Ground-state bootstrap of an anharmonic well in a magnetic field

A spinless particle of unit mass and charge moves in ℝ³, with ħ = 1, in a uniform field B = 3 along z. H = ½(p − A)² + V, with A = ½B(−y, x, 0) and
  V = 0.5(x² + y² + z²) + (x² + y² + z²)² + 2(x²y² + x²z² + y²z²) − 0.25x − 0.25x².
Bound the ground energy E₀ on both sides.

Bounds, including those on V and trial energies, are rounded outwards (lower ones down, upper ones up). Widths and growth factors come from the printed numbers, and keep two significant digits.

Expanded,
  H = 0.5p_x² + 0.5p_y² + 0.5p_z² − 1.5xp_y + 1.5yp_x + x⁴ + 4x²y² + 4x²z² + y⁴ + 4y²z² + z⁴ + 1.375x² + 1.625y² + 0.5z² − 0.25x.
Means are averaged over the symmetries z → −z; y → −y with complex conjugation. The equations of motion are
  i[H, x] = p_x + 1.5y
  i[H, y] = p_y − 1.5x
  i[H, z] = p_z
  i[H, p_x] = 1.5p_y − 4x³ − 8xy² − 8xz² − 2.75x + 0.25
  i[H, p_y] = −1.5p_x − 8x²y − 4y³ − 8yz² − 3.25y
  i[H, p_z] = −8x²z − 8y²z − 4z³ − z
and stationarity gives
  O = y: ⟨p_y⟩ − 1.5⟨x⟩ = 0
  O = p_x: 1.5⟨p_y⟩ − 4⟨x³⟩ − 8⟨xy²⟩ − 8⟨xz²⟩ − 2.75⟨x⟩ + 0.25 = 0
  O = xy: ⟨xp_y⟩ + ⟨yp_x⟩ − 1.5⟨x²⟩ + 1.5⟨y²⟩ = 0
  O = xp_x: ⟨p_x²⟩ + 1.5⟨xp_y⟩ + 1.5⟨yp_x⟩ − 4⟨x⁴⟩ − 8⟨x²y²⟩ − 8⟨x²z²⟩ − 2.75⟨x²⟩ + 0.25⟨x⟩ = 0
  O = yp_y: ⟨p_y²⟩ − 1.5⟨xp_y⟩ − 1.5⟨yp_x⟩ − 8⟨x²y²⟩ − 4⟨y⁴⟩ − 8⟨y²z²⟩ − 3.25⟨y²⟩ = 0
No operator lowers the ground energy, so ⟨O†[H, O]⟩ ≥ 0:
  O = x − iy: −⟨xp_y⟩ + ⟨yp_x⟩ + 1.5⟨x²⟩ + 1.5⟨y²⟩ + 1 ≥ 0
  O = p_x + ip_y: −1.5⟨p_x²⟩ − 1.5⟨p_y²⟩ + 4⟨x³p_y⟩ − 8⟨x²yp_x⟩ + 8⟨xy²p_y⟩ + 8⟨xz²p_y⟩ − 4⟨y³p_x⟩ − 8⟨yz²p_x⟩ + 2.75⟨xp_y⟩ − 3.25⟨yp_x⟩ − 0.25⟨p_y⟩ + 10⟨x²⟩ + 10⟨y²⟩ + 8⟨z²⟩ + 3 ≥ 0
  O = p_x − ip_y: 1.5⟨p_x²⟩ + 1.5⟨p_y²⟩ − 4⟨x³p_y⟩ + 8⟨x²yp_x⟩ − 8⟨xy²p_y⟩ − 8⟨xz²p_y⟩ + 4⟨y³p_x⟩ + 8⟨yz²p_x⟩ − 2.75⟨xp_y⟩ + 3.25⟨yp_x⟩ + 0.25⟨p_y⟩ + 10⟨x²⟩ + 10⟨y²⟩ + 8⟨z²⟩ + 3 ≥ 0
  O = p_x − ix: −⟨p_x²⟩ + 1.5⟨xp_y⟩ − 1.5⟨yp_x⟩ − 4⟨x⁴⟩ − 8⟨x²y²⟩ − 8⟨x²z²⟩ + 3.25⟨x²⟩ + 4⟨y²⟩ + 4⟨z²⟩ + 0.25⟨x⟩ + 1.875 ≥ 0
  O = p_z − iz: −⟨p_z²⟩ − 8⟨x²z²⟩ − 8⟨y²z²⟩ − 4⟨z⁴⟩ + 4⟨x²⟩ + 4⟨y²⟩ + 5⟨z²⟩ + 1 ≥ 0
Products of x and p are Weyl-ordered.

The lowest Landau level and V ≥ −0.045, which a sum of squares proves, give E₀ ≥ 1.455.

By themselves, squares O†O with O above weight 2 add nothing, since their leading terms can't cancel. They count in the rows that impose both ⟨O†O⟩ ≥ 0 and ⟨O†[H, O]⟩ ≥ 0. The weights are 1 for x, y and z and 2 for each momentum. The table has the least and greatest ⟨H⟩ that the constraints allow, for all O up to a weight, from exactly checked semidefinite duals. The width between them is relative to E₀ − min V ≈ 3.40.

constraints | free moments | lower | upper | width | seconds
squares only | 24 | 2.88 | none | — | 0.04
both, weight 2 | 23 | 2.88 | 4.11 | 0.36 | 0.07
both, weight 3 | 63 | 3.3535 | 3.392 | 0.011 | 0.3
both, weight 4 | 131 | 3.356215 | 3.35655 | 9.9×10⁻⁵ | 4
both, weight 5 | 261 | 3.35623031 | 3.35623072 | 1.2×10⁻⁷ | 52

A trial state with 24 oscillator states a mode gives E₀ ≤ 3.35623038. With constraints left out at weight 3, each bound's distance from the opposite end of the best interval, [3.35623031, 3.35623038], grows by the factor in brackets:

restriction | lower | upper
momenta appear in no product | 3.338 (×6.7) | 3.99 (×18)
no O above weight 2 mixes variables | 3.12 (×87) | 3.74 (×11)
⟨O†[H, O]⟩ ≥ 0 only to weight 2, stationarity kept | 2.88 (×170) | 4.11 (×21)
⟨O†O⟩ only to weight 2 | 2.88 (×170) | 4.11 (×21)

With ⟨H⟩ at most the trial state's energy, the constraints bound other means, beside uncertified values.

mean of | certified at weight 3 | an optimum with squares only
L = xp_y − yp_x | [0.0030, 0.0072] | 0.0028
x² + y² | [0.3573, 0.3609] | 0.42
x | [0.0430, 0.0512] | 0.037
x² − y² | [0.0076, 0.0121] | 0.016
(x² + y²)² | [0.2460, 0.2527] | 0.29

The trial states (x + iy)ᵐ exp(−(x² + y²)/4v − z²/0.8) have energies
  m = 0: 0.25/v + 0.845 + 4.6v + 10v² ≤ 3.386 at v = 0.18
  m = 1: 0.5/v − 0.655 + 9.2v + 30v² ≤ 4.710 at v = 0.16
At B = 0, weight 3 and a trial state put the ground energy in [2.9244, 2.9282], so the diamagnetic shift is in [0.42803, 0.43184]. In other fields, at weight 3:

B | E₀ | ⟨xp_y − yp_x⟩
1.5 | [3.037, 3.086] | [−0.004, 0.016]
4.5 | [3.821, 3.851] | [0.004, 0.023]
6 | [4.387, 4.411] | [0.007, 0.026]